Choosing moments to bound the energy of the diphenylmethyl cation in the Pariser–Parr–Pople model

The neutral parent is C₁₃H₁₁, with the SMILES [CH](c1ccccc1)c1ccccc1. Its 13 carbons, numbered in that order, have one π orbital each, and the 14 bonds are 1–2–…–7, 8–9–10–11–12–13, 1–8, 2–7 and 8–13. The Hamiltonian is H = −t Σ hᵢⱼ + U Σ nᵢ↑nᵢ↓ + Σ Vᵢⱼ(nᵢ − 1)(nⱼ − 1), where hᵢⱼ = Σσ (c†ᵢσ cⱼσ + h.c.) hops along a bond. Here t = 2.4 eV and U = 8 eV. The geometry is idealized as flat, with bonds of 1.4 Å, regular rings, radial bonds from the rings and 120° angles in the chains; 8–1–2–3 and 2–1–8–13 are trans. The last sum has each pair of atoms once. At r Å apart, Vᵢⱼ is the screened form U/(2√(1 + 0.6117r²)) rounded to 0.01 eV, which at the shortest distances gives 2.70 eV at 1.40 Å, 1.87 eV at 2.42 Å and 1.66 eV at 2.80 Å.

E₀ is the lowest energy of this finite lattice model with 12 π electrons. Which of 10 families of constraints raise a lower bound on it most cheaply?

Bounds are rounded outwards (lower ones down, upper ones up), and in the table of candidates, shares between 1.5% and 2% are rounded down. Unless stated otherwise, gaps and percentages come from the printed numbers.

The Hückel levels are ±5.367, ±4.800, ±3.394, ±2.400 (three times) and 0 eV, so 12 free electrons close a shell below a gap of 2.400 eV, at a total of −41.52 eV. With the interaction, the best determinant found gives E₀ ≤ −26.631 eV, and a matrix-product state of bond dimension 200 gives E₀ ≤ −29.079 eV. Their difference, 2.448 eV, serves as the correlation energy.

A ground state makes the matrix ⟨A†B⟩ positive semidefinite for A, B in any list of operators, and has ⟨A†(Σnᵢ − 12)⟩ = 0, so the least ⟨H⟩ under these conditions is a lower bound. The first list has 1, cᵢσ, nᵢ, nᵢ↑nᵢ↓, cᵢ↑cᵢ↓, the spins Sᵢ and their adjoints. Averaging over spin rotations and the symmetry (2↔8, 3↔13, 4↔12, 5↔11, 6↔10, 7↔9) leaves 302 unknown moments, and the bound is −42.123 eV. No state has the optimal moments found. They make atom 2 empty, single and double with probabilities p₀ = 0.042, p₁ = 0.958 and p₂ = 0.000, for which Cauchy–Schwarz limits √(⟨h₁₂⟩² + ⟨h₂₃⟩² + ⟨h₂₇⟩²) to √(8p₁)(√p₀ + √p₂) = 0.57, yet they have √(1.113² + 1.089² + 1.088²) = 1.90.

At atom 2 the equations of motion are
  [c₂↑, H] = −2.4c₁↑ − 2.4c₃↑ − 2.4c₇↑ + 8n₂↓c₂↑ + φc₂↑,
  [n₂↓c₂↑, H] = 8n₂↓c₂↑ + φn₂↓c₂↑ − 2.4(n₂↓c₁↑ − S⁻₂c₁↓ + c†₁↓c₂↑c₂↓) − 2.4(n₂↓c₃↑ − S⁻₂c₃↓ + c†₃↓c₂↑c₂↓) − 2.4(n₂↓c₇↑ − S⁻₂c₇↓ + c†₇↓c₂↑c₂↓),
where φ = 2.7(n₁ − 1) + 2.7(n₃ − 1) + 2.7(n₇ − 1) + 1.87(n₄ − 1) + … is the potential of the other atoms.
They suggest some of these 10 candidates, each taken together with adjoints, spin-rotated images and i ↔ j:
- Hubbard operators: nᵢ↓cᵢ↑ on the 13 atoms
- bond hops: c†ᵢσ cⱼσ′ on the 14 bonds
- bond pairs: cᵢσ cⱼσ′ on the 14 bonds
- spin-dressed electrons: Sᶻᵢcⱼ↑ + S⁻ᵢcⱼ↓ on the 14 bonds
- pair-dressed holes: c†ⱼ↓cᵢ↑cᵢ↓ on the 14 bonds
- spin-3/2 operators: S⁺ᵢcⱼ↓ on the 14 bonds
- electron triples: cᵢ↑cᵢ↓cⱼ↑ on the 14 bonds
- distant spin dressings: Sᶻᵢcₖ↑ + S⁻ᵢcₖ↓ on the 17 pairs i, k two bonds apart
- distant charge dressings: nᵢcₖ↑ on the 17 pairs i, k two bonds apart
- two-site density matrices: ρ ⪰ 0 on the 14 bonds

Each round tries every candidate left. The table gives the share of the remaining gap that it closes, and in brackets the moments that it adds. Of those that close at least 2% and a third of the round's largest share, the best per added moment is kept. A row ends when its family is kept, and too large means over 3500 moments. We stop after six rounds. Figures for sets whose bounds aren't printed use unrounded values.

candidate | round 1 | round 2 | round 3 | round 4 | round 5 | round 6
Hubbard operators | 74% (120) | 69% (99)
bond hops | 77% (432) | 68% (418) | 29% (418)
bond pairs | 35% (189) | 18% (175) | 0% (175) | 3% (157) | 4% (157) | 2% (157)
spin-dressed electrons | 0% (356) | 35% (335) | 26% (489) | 37% (463)
pair-dressed holes | 37% (341) | 20% (327) | 1.6% (481) | 11% (463) | 12% (767) | 16% (1106)
spin-3/2 operators | 0% (229) | 6% (215) | 0% (215) | 1% (189) | 0.4% (154) | 0% (128)
electron triples | <0.1% (229) | 4% (215) | 0% (215) | 0.4% (206) | 1% (197) | 0.1% (197)
distant spin dressings | 0% (479) | 10% (479) | 13% (622) | 26% (585) | 22% (973)
distant charge dressings | 1% (471) | 1% (471) | 8% (614) | 9% (577) | 9% (990) | too large
two-site density matrices | 27% (21)

round | added | moments | largest block | seconds for the kept set | E₀ ≥ | gap/correlation energy
1 | two-site density matrices | 323 | 14 | 0.2 | −38.618 | 390%
2 | Hubbard operators | 422 | 14 | 0.2 | −32.052 | 121%
3 | bond hops | 840 | 28 | 1.2 | −31.177 | 86%
4 | spin-dressed electrons | 1303 | 28 | 2.2 | −30.395 | 54%
5 | distant spin dressings | 2276 | 45 | 7.5 | −30.107 | 42%
6 | pair-dressed holes | 3382 | 59 | 18 | −29.939 | 35%

The spin-dressed electrons work together with the two-site density matrices: they raise the bound by under 0.001 eV in round 1, but by 3.291 eV in round 2. Once the Hubbard operators are in, the gain from bond hops falls from 6.531 eV to 0.875 eV. Leaving one family out of the final set multiplies its gap by 1.00 (two-site density matrices), 1.85 (Hubbard operators), 2.2 (bond hops), 1.61 (spin-dressed electrons), 1.35 (distant spin dressings) and 1.20 (pair-dressed holes).

Here are some uncertified moments of the optima found, beside the symmetry-averaged trial state's. Some spin correlations are left out.

moment | round 1 | round 2 | round 6 | trial state
⟨n₁⟩ | 0.663 | 0.842 | 0.811 | 0.726
⟨n₂⟩ | 0.918 | 0.933 | 0.959 | 0.977
⟨n₃⟩ | 0.928 | 0.923 | 0.919 | 0.917
⟨n₄⟩ | 0.985 | 0.943 | 0.944 | 0.959
⟨n₅⟩ | 0.916 | 0.904 | 0.897 | 0.896
⟨n₁↑n₁↓⟩ | 0.023 | 0.069 | 0.083 | 0.078
⟨n₂↑n₂↓⟩ | 0.035 | 0.152 | 0.165 | 0.187
⟨n₃↑n₃↓⟩ | 0.046 | 0.110 | 0.122 | 0.136
⟨n₄↑n₄↓⟩ | 0.077 | 0.134 | 0.140 | 0.156
⟨n₅↑n₅↓⟩ | 0.045 | 0.115 | 0.115 | 0.128
⟨h₁₂⟩ | 1.043 | 1.064 | 1.072 | 1.087
⟨h₂₃⟩ | 1.145 | 1.040 | 1.014 | 1.020
⟨h₂₇⟩ | 1.150 | 1.038 | 1.014 | 1.020
⟨h₃₄⟩ | 1.322 | 1.281 | 1.285 | 1.311
⟨h₄₅⟩ | 1.318 | 1.210 | 1.170 | 1.192
⟨S₁·S₂⟩ | – | – | −0.186 | −0.159
⟨S₂·S₃⟩ | – | – | −0.164 | −0.152
⟨S₂·S₇⟩ | – | – | −0.164 | −0.152
⟨S₃·S₄⟩ | – | – | −0.284 | −0.272

The mean occupations per one-electron orbital, each rounded on its own, are:

level | round 1 | round 2 | round 6 | trial state
−5.367 | 1.998 | 1.979 | 1.952 | 1.955
−4.800 | 1.998 | 1.979 | 1.952 | 1.952
−3.394 | 1.990 | 1.925 | 1.904 | 1.922
−2.400 | 1.997 | 1.813 | 1.853 | 1.910
0.000 | 0.0004 | 0.430 | 0.259 | 0.090
2.400 | 0.001 | 0.063 | 0.077 | 0.075
3.394 | 0.002 | 0.019 | 0.053 | 0.050
4.800 | 0.006 | 0.018 | 0.049 | 0.043
5.367 | 0.009 | 0.021 | 0.043 | 0.035

With the multipliers checked in interval arithmetic, the families kept give −29.939 ≤ E₀ ≤ −29.079 eV. For the plain Hubbard model on the same graph, in units of t, here is the bracket with the first list and Hubbard operators, and the share of it that one more family closes.

model | Hubbard, U = 1t | Hubbard, U = 2t | Hubbard, U = 4t
E₀ ≤ | −14.705 | −12.527 | −9.357
E₀ ≥ | −14.884 | −13.125 | −10.764
bond hops | 0% | 1% | 0%
bond pairs | 0% | 0% | 0%
spin-dressed electrons | 54% | 54% | 46%
pair-dressed holes | 6% | 3% | 2%
spin-3/2 operators | 0% | 0% | 0%
electron triples | 0% | 0% | 0%
distant spin dressings | 37% | 33% | 26%
distant charge dressings | 15% | 10% | 6%
two-site density matrices | 0% | 0% | 1%